Stark shift of LiSNa at 10 kV/cm

Treat LiSNa as a rigid rotor with principal axes a, b and c, ignoring nuclear spin. Its calculated dipole (B3LYP/def2-TZVPPD) is 2.62 D along the a axis and 5.2 D along the b axis. With no angular momentum about the field, a state is a function of the field's direction n = (x, y, z) in the frame (a, b, c). In GHz, with its rounded rotational constants, a coupling of 0.5034 per D·kV/cm and L = −i n×∇ on the unit sphere,

H = 39.2 L_x² + 4.45 L_y² + 4 L_z² − 13.2x − 26.2y.

Bound its lowest eigenvalue E, and how well 10 kV/cm orients the dipole. All claims are about this model, not about experiment.

Bounds, including derived ones and any figure marked "at least", are rounded outwards (lower ones down, upper ones up), and the field term's minimum is rounded down. Gaps and percentages come from the printed bounds.

The field term alone gives E ≥ −29.3374. To use the kinetic energy, take Barta's bound E ≥ min Hψ/ψ with ψ = exp(k·n). The linear part of this local energy is (8.45k_x − 13.2)x + (43.2k_y − 26.2)y, when k_z = 0, and the rest is −39.2(n×k)_x² − 4.45(n×k)_y² − 4(n×k)_z². Cancelling the linear part, with k ≈ (1.56, 0.606, 0), proves E ≥ −25.3. The better choice k = (0.6, 0.43, 0) has

Hψ/ψ ≈ −8.13x − 7.624y − 0.74x² + 2.064xy − 1.44y² − 8.85z².

Add 8.86(x² + y² + z² − 1), which is zero, and complete the squares:

8.12(x + 0.1271y − 0.5006)² + 7.289(y − 0.4521)² + 0.00992z² − 12.385.

Done in exact fractions, this gives E ≥ −12.39.

From above, k = (0.95, 0.54, 0) has |⟨n⟩| = coth 2|k| − 1/(2|k|) = 0.56804, with |k| = 1.0927, and energy (0.56804/1.0927)(4.225·0.95² + 21.6·0.54² − 13.2·0.95 − 26.2·0.54). Hence E ≤ −8.61.

For a convergent ladder, keep the spherical harmonics up to J, and within the rest replace the field term by its minimum, about −29.3374. That lowers H and leaves only shell J + 1 coupled; higher shells lie above 4(J + 2)(J + 3) − 29.3374. At J = 0 the coupled levels solve E = −13.2²/[3(−20.89 − E)] − 26.2²/[3(13.86 − E)], the rest of shell 1 lies at 14.31, and the bound is the least of all these.

J | lower | Ritz (upper) | gap/|E| | time
0 | −25 | 0 | 286% | 10 ms
1 | −10.0 | −7.9 | 24% | 8 ms
2 | −8.766 | −8.731 | 0.40% | 5 ms
3 | −8.75468 | −8.75418 | 0.0057% | 6 ms
4 | −8.7545454 | −8.7545410 | 5.0×10⁻⁵% | 8 ms
5 | −8.7545446 | −8.7545445 | 1.1×10⁻⁶% | 10 ms

So the exponentials miss E by 42% from below and 1.7% from above, and the ladder passes them at J = 1 and J = 2. Second-order perturbation theory, −(13.2²/8.45 + 26.2²/43.2)/3 = −12.17, is too low by at least 3.4. Harmonic libration about the field, with quanta 15.32 and 43.44, gives half their sum less 29.3374, or 0.043, too high by at least 8.7. Taken alone, the dipole along a gives [−4.9236, −4.9235] and the dipole along b gives [−4.9988, −4.9987]; their sum is too low by at least 1.1.

E is concave in the field, and its slope against the relative field is −√(13.2² + 26.2²)⟨cos⟩, for the angle between dipole and field. At 9.9 and 10.1 kV/cm it is at least −8.61362 and −8.89611, against at most −8.75454 midway. So (−8.61362 + 8.75454)/0.01 ≤ √(13.2² + 26.2²)⟨cos⟩ ≤ (−8.75454 + 8.89611)/0.01, and for LiSNa ⟨cos⟩ lies in [0.4803, 0.4826]. The last Ritz state has ⟨n⟩ = (0.493, 0.291, 0), uncertified, for a dipole along (0.45, 0.893, 0). The next eigenvalue of this H, 8.45 above E without a field, lies in [6.436149, 6.436151] by the last row's matrices, which is 15.1906 to 15.1907 above it.

Gaps and ratios use the printed bounds unless stated. Intermediate decimals and uncertified values are each rounded from full precision, but the libration estimate uses the printed ones. The comparisons with E use the table's best bounds, which are tighter than the worked exponentials'.